The first gap of a non-separable three-dimensional optical lattice, without searching the zone

An atom in the infinite continuum has H = −(∂x² + 0.75∂y² + 2∂z²) + V, of period 2π in each coordinate, with

V = −C₁ − C₂ − C₃ − 0.2 C₄ + 0.3 C₅ − 0.2 C₆ + 0.1 C₇
C₁ = cos x
C₂ = cos y
C₃ = cos z
C₄ = cos x cos z
C₅ = cos x cos y cos z
C₆ = cos y cos 2z
C₇ = cos 2x cos y cos z

All quantities are dimensionless, and Eₙ(k) is the nth Bloch level. Bound Δ = min E₂(k) − max E₁(k).

Bounds are rounded outwards (lower ones down, upper ones up). Percentages and bounds on Δ come from the printed numbers.

First compare with separable potentials. For factors in [−1, 1], a product falls short of 1 by at most the sum of their shortfalls, and is at most the mean of their squares. Both bounds are exact at the origin:

−1 + cos x + cos z ≤ C₄ ≤ 1/2 + (1/4) cos 2x + (1/4) cos 2z
−2 + cos x + cos y + cos z ≤ C₅ ≤ 1/2 + (1/6) cos 2x + (1/6) cos 2y + (1/6) cos 2z
−1 + cos y + cos 2z ≤ C₆ ≤ 1/2 + (1/4) cos 2y + (1/4) cos 4z
−2 + cos 2x + cos y + cos z ≤ C₇ ≤ 1/2 + (1/6) cos 4x + (1/6) cos 2y + (1/6) cos 2z
V ≥ V₋ = −1 − 0.7 cos x + 0.05 cos 2x − 0.6 cos y − 0.05 cos 2y − 0.6 cos z − 0.05 cos 2z − 0.05 cos 4z
V ≤ V₊ = 0.6 − 1.2 cos x + 0.05 cos 2x + (1/60) cos 4x − 1.2 cos y + (1/15) cos 2y − 1.2 cos z − (2/15) cos 2z

Their bands are sums of one-dimensional bands, whose edges are periodic or antiperiodic levels. Leaving out the constants:

axis | V₋: band 1 starts above | V₋: band 2 starts above | V₊: band 1 ends below
x | −0.203 | 0.518 | −0.472
y | −0.204 | 0.425 | −0.558
z | −0.089 | 0.779 | −0.196

So E₁ ≤ 0.6 − 0.472 − 0.558 − 0.196 = −0.626 and, exciting along y, E₂ ≥ −1 − 0.203 + 0.425 − 0.089 = −0.867. These bounds overlap, so they don't decide whether there is a gap.

Next put walls at x, y, z = ±π. Every Bloch state is allowed by free (Neumann) walls, and every state within hard (Dirichlet) walls obeys any Bloch condition. So at all k, E₂ is at least the second free level N₂, and E₁ at most the first hard level D₁. The box's states separate by parity. Term by term V ≥ −(1×1 + 1×1 + 1×1 + 0.2×1 + 0.3×1 + 0.2×1 + 0.1×1) = −3.8, and subdividing the cell proves V ≥ v = −3.01.

The factor cosⁿ(x/2) vanishes on the walls, and has ⟨−∂x²⟩ = n²/(8n − 4) and ⟨cos hx⟩ = n!²/[(n − h)!(n + h)!]. The product with n = 2, 2 and 2 has kinetic energy 1/3 + 1/4 + 2/3, and ⟨C₁⟩ = 2/3, ⟨C₂⟩ = 2/3, ⟨C₃⟩ = 2/3, ⟨C₄⟩ = 4/9, ⟨C₅⟩ = 8/27, ⟨C₆⟩ = 1/9 and ⟨C₇⟩ = 2/27. So D₁ ≤ −0.764.

N₂ is the least of the second all-even free level and the other parities' lowest ones.

In large bases of sines and cosines, Ritz's method and a Schur complement, with V ≥ −3.01 on the omitted functions, give:

walls | first function | its energy | lowest level | second level
free | 1 | 0 | [−1.059, −1.058] | [0.376, 0.377]
free | sin(z/2) | 1 | [0.114, 0.115] | –
free | sin(y/2) | 0.6875 | [−0.19644, −0.19643] | –
free | sin(x/2) | 0.75 | [−0.099, −0.098] | –
free | sin(y/2) sin(z/2) | 1.6875 | [1.060, 1.061] | –
free | sin(x/2) sin(z/2) | 1.7 | [1.100, 1.101] | –
free | sin(x/2) sin(y/2) | 1.4375 | [0.848, 0.849] | –
free | sin(x/2) sin(y/2) sin(z/2) | 2.35 | [1.978, 1.979] | –
hard | cos(x/2) cos(y/2) cos(z/2) | −0.575 | [−0.84136, −0.84135] | –

So N₂ ≥ −0.19644, from the sin(y/2) level, D₁ ≤ −0.84135, and Δ ≥ 0.64491. Conversely, E₂ ≤ −0.19643 at k = (0, 1/2, 0) and E₁ ≥ −0.84136 at (1/2, 1/2, 1/2), so Δ ≤ 0.64493. Reflected in the walls, a box's states are Bloch states, and here the walls lose nothing within the precision. Smaller bases, with at least one function for each level, fall short of that upper bound on Δ as follows.

kinetic energy up to | free functions | N₂ ≥ | D₁ ≤ | Δ ≥ | relative shortfall | time
1 | 11 | −2.08 | −0.57 | −1.51 | 334% | 34 ms
2.5 | 28 | −0.92 | −0.67 | −0.25 | 139% | 86 ms
5 | 65 | −0.207 | −0.829 | 0.622 | 3.6% | 37 ms
10 | 159 | −0.1967 | −0.8399 | 0.6432 | 0.27% | 49 ms
20 | 398 | −0.19645 | −0.84134 | 0.64489 | 0.0062% | 74 ms

Moving one pair of walls to 0 and 2π gives N₂ ≥ −1.028 and D₁ ≤ 0.076 for x; N₂ ≥ −1.044 and D₁ ≤ −0.023 for y; N₂ ≥ −0.89 and D₁ ≤ 0.156 for z. Each of these fails to separate the bands.